Borromean windows of AABC and its parts, in soft-core wells

Particles move in the three-dimensional continuum at zero total momentum, with H = Σkᵢpᵢ² + gΣxᵢⱼ v(rᵢⱼ), p = −i∇ and v(r) = 4 exp(−(r/0.3)²) − exp(−r²). Here k = ħ²/2m is 1 for A, 1 for B and 1/10 for C, and x is 0 for AA, 1 for AB, 0.55 for AC and 0.55 for BC. Like particles are bosons. For AAB, AAC, ABC and AABC, numbered as written, bound the critical g above which H has negative spectrum. Which can be bound while none of their parts is?

Bounds are rounded outwards (lower ones down, upper ones up), which can only narrow a proved window. The table's ratios come from the printed bounds, and are also rounded outwards.

Counting nodes at zero energy shows that p² + gv first binds at g₀ ∈ [3.2572, 3.2573]. So a pair binds at g₀(kᵢ + kⱼ)/x, which is in [6.514, 6.515] for AB, [6.514, 6.515] for AC and [6.514, 6.515] for BC.
If the kinetic energy T is at least Σaᵢⱼpᵢⱼ², with each pᵢⱼ conjugate to rᵢⱼ, then H ≥ 0 for g ≤ g₀ min(a/x). The naive shares (kᵢ + kⱼ)/(number of bodies − 1) drop each pair's overall motion, and Hall and Post's (kᵢ + kⱼ)(mᵢ + mⱼ)/Σm do not. Better still, take a simplex with squared edges Dᵢⱼ, put (Dⱼₗ − Dᵢₗ)/2Dᵢⱼ of each spectator's pₗ into pᵢⱼ, match T whenever pᵢ = −pⱼ and the rest vanish, and tune D until a is nearly proportional to x. Shares and their equations are exact rationals, used unrounded, and decimals of a/x are rounded down. In the other direction, a trial state has negative energy above g = ⟨T⟩/⟨−Σxv⟩.

AAB. For AB, the naive a/x = 1 gives 3.257, and Hall and Post's 4/3 gives 4.342. Edges D₁₂ = 38 and D₁₃ = 26 give p₁₂ = (p₁ − p₂)/2 and p₁₃ = (p₁ − p₃)/2 − (3/13)p₂. Matching needs
a₁₂ + (361/338) a₁₃ = 2
(1/4) a₁₂ + (725/676) a₁₃ = 2
so T = (4/363) p₁₂² + (676/363) (p₁₃² + p₂₃²). Now a/x ≥ 1.862, and nothing binds up to 6.064.

AAC. For AC, the naive a/x = 1 gives 3.257, and Hall and Post's 11/6 gives 5.971. Edges D₁₂ = 61 and D₁₃ = 32 give p₁₂ = (p₁ − p₂)/2 and p₁₃ = (p₁ − p₃)/2 − (29/64)p₂. Matching needs
a₁₂ + 1.8169 a₁₃ ≈ 2
(1/4) a₁₂ + 1.0022 a₁₃ ≈ 1.1
so T ≈ 0.01060 p₁₂² + 1.095 (p₁₃² + p₂₃²). Now a/x ≥ 1.990, and nothing binds up to 6.481.

ABC. For AB, AC and BC, the naive a/x = (1, 1, 1) gives 3.257, and Hall and Post's (1/3, 11/6, 11/6) gives only 1.085. Edges D₁₂ = 38, D₁₃ = 27 and D₂₃ = 27 give p₁₂ = (p₁ − p₂)/2, p₁₃ = (p₁ − p₃)/2 − (11/54)p₂ and p₂₃ = (p₂ − p₃)/2 − (11/54)p₁. Matching needs
a₁₂ + 0.4952 a₁₃ + 0.4952 a₂₃ ≈ 2
(1/4) a₁₂ + a₁₃ + 0.0878 a₂₃ ≈ 1.1
(1/4) a₁₂ + 0.0878 a₁₃ + a₂₃ ≈ 1.1
so T ≈ 1.293 p₁₂² + 0.7141 p₁₃² + 0.7141 p₂₃². Now a/x ≥ (1.292, 1.298, 1.298), and nothing binds up to 4.208.

AABC. For AB, AC and BC, the naive a/x = (2/3, 2/3, 2/3) gives 2.171, and Hall and Post's (4/13, 22/13, 22/13) gives only 1.002. Edges D₁₂ = 102, D₁₃ = 77, D₁₄ = 58 and D₃₄ = 45 give p₁₂ = (p₁ − p₂)/2, p₁₃ = (p₁ − p₃)/2 − (25/154)p₂ − (13/154)p₄, p₁₄ = (p₁ − p₄)/2 − (11/29)p₂ − (8/29)p₃ and p₃₄ = (p₃ − p₄)/2 − (19/90)(p₁ + p₂). Matching needs
a₁₂ + 0.8774 a₁₃ + 1.5464 a₁₄ ≈ 2
(1/4) a₁₂ + 1.1140 a₁₃ + 0.6127 a₁₄ + 0.5057 a₃₄ ≈ 2
(1/4) a₁₂ + 0.3476 a₁₃ + 1.0146 a₁₄ + 0.0835 a₃₄ ≈ 1.1
0.3454 a₁₃ + 0.1005 a₁₄ + a₃₄ ≈ 1.1
so T ≈ 0.004100 p₁₂² + 1.156 (p₁₃² + p₂₃²) + 0.6346 (p₁₄² + p₂₄²) + 0.6368 p₃₄². Now a/x ≥ (1.156, 1.153, 1.157), and nothing binds up to 3.755.

Sums of correlated Gaussians (their number and time in brackets) give upper bounds. A cluster also has negative spectrum once any part of it does, which gives the better upper bound 6.515 for AAC (from AC). The last column is the critical g relative to the g at which one of the cluster's pairs first binds, so it is at most 1.
cluster | critical g ≥ | ≤, small basis | ≤, large basis | ratio
AAB | 6.064 | 6.562 (8, 0.1 s) | 6.469 (32, 0.8 s) | [0.930, 0.994]
AAC | 6.481 | 6.639 (8, 0.1 s) | 6.523 (32, 0.5 s) | [0.994, 1.000]
ABC | 4.208 | 5.154 (8, 0.09 s) | 5.052 (32, 0.4 s) | [0.645, 0.776]
AABC | 3.755 | 4.699 (10, 0.1 s) | 4.642 (48, 3.6 s) | [0.576, 0.713]
AAB is bound with no bound part for 6.469 < g ≤ 6.514. For AAC no window below the pair's 6.514 is proved. ABC is bound with no bound part for 5.052 < g ≤ 6.514. AABC has negative spectrum before any pair does, but ABC is only excluded up to 4.208, so which of them binds first is undecided.